Stability against breakup of a biexciton with hole masses 3 and 1 and electron masses 5 and 2

Four point charges move in continuous three-dimensional space, with H = Σ pᵢ²/2mᵢ + Σᵢ<ⱼ qᵢqⱼ/rᵢⱼ and ħ = 1. Particles 1 to 4 have charges −1, +1, −1, +1 and masses 5, 3, 2, 1. E is the bottom of the spectrum, at zero total momentum. Labels such as 12 name groups of particles. Is there a bound state, and by how much?

All bounds are rounded outwards (lower ones down, upper ones up). Percentages come from the printed numbers and, except the first trial function's, are rounded down.

By the HVZ theorem the continuum starts at the lowest breakup into two fragments. A trial energy proves binding only against lower bounds on those. A fragment with no attraction counts as 0, and a pair with attraction −g/r and ν = 1/mᵢ + 1/mⱼ has −g²/(2ν). Triples are bounded below by a verified local energy (Barta) or by their pairs. Upper bounds come from Gaussians or from their own breakups. Rounded outwards:
12: g = 1, ν = 8/15, energy −0.9375
14: g = 1, ν = 1.2, energy [−0.416667, −0.416666]
23: g = 1, ν = 5/6, energy −0.6
34: g = 1, ν = 1.5, energy [−0.333334, −0.333333]
123: [−0.939050, −0.937500], not shown to be below its pair 12
124: [−0.939000, −0.937500], not shown to be below its pair 12
134: [−0.421610, −0.417834], at least 0.28% below its pair 14
234: [−0.600830, −0.600000], not shown to be below its pair 23

The breakups are:
fragments | their charges | energy
12 + 34 | 0, 0 | [−1.270834, −1.270833]
14 + 23 | 0, 0 | [−1.016667, −1.016666]
124 + 3 | +1, −1 | [−0.939000, −0.937500]
123 + 4 | −1, +1 | [−0.939050, −0.937500]
234 + 1 | +1, −1 | [−0.600830, −0.600000]
134 + 2 | −1, +1 | [−0.421610, −0.417834]
13 + 24 | −2, +2 | 0
The lowest is 12 + 34.

A first trial function is exp(−Σ aᵢⱼrᵢⱼ²), with a₁₂ = 0.99, a₁₄ = 0.0013, a₂₃ = 0.0027, a₃₄ = 0.12 and the rest zero. Its kinetic energy is (3/2)Σaν ≈ (3/2)(0.99 × 8/15 + 0.0013 × 1.2 + 0.0027 × 5/6 + 0.12 × 1.5) ≈ 1.068. Each ⟨1/r⟩ is √(8/(πΩ)), where Ω is the pair's resistance in a network of conductances aᵢⱼ: Ω₁₂ = 1.009, Ω₁₃ = 251.3, Ω₁₄ = 254.2, Ω₂₃ = 251.0, Ω₂₄ = 253.9, Ω₃₄ = 8.273. The potential energy is −1.589 + 0.1007 − 0.1001 − 0.1007 + 0.1001 − 0.5548 ≈ −2.144. The total, about −1.076, is 15% short of −1.270834.

Sums of such Gaussians, with every aᵢⱼ locally optimized as a random search adds terms, under a growing cap on their widths, give in ball arithmetic the upper bounds U. Margins are relative, and rounded down.
Gaussians | U | margin below −1.270834 | seconds
1 | −1.0748 | −15.5% | 0.07
3 | −1.2283 | −3.35% | 0.2
8 | −1.2656 | −0.412% | 0.7
20 | −1.269920 | −0.0720% | 1.5
60 | −1.270664 | −0.0134% | 2.9
200 | −1.270768 | −0.00520% | 12
With one Gaussian, this search didn't improve on the function above.

The best U stays 6.5×10⁻⁵ above the fragments' upper bound, with ⟨r₂₄⟩ = 85 in the last trial state. So no binding is found, though these bounds don't exclude it. A separate splitting of H into triples gives E ≥ −1.3639, so the binding energy is at most 0.0931.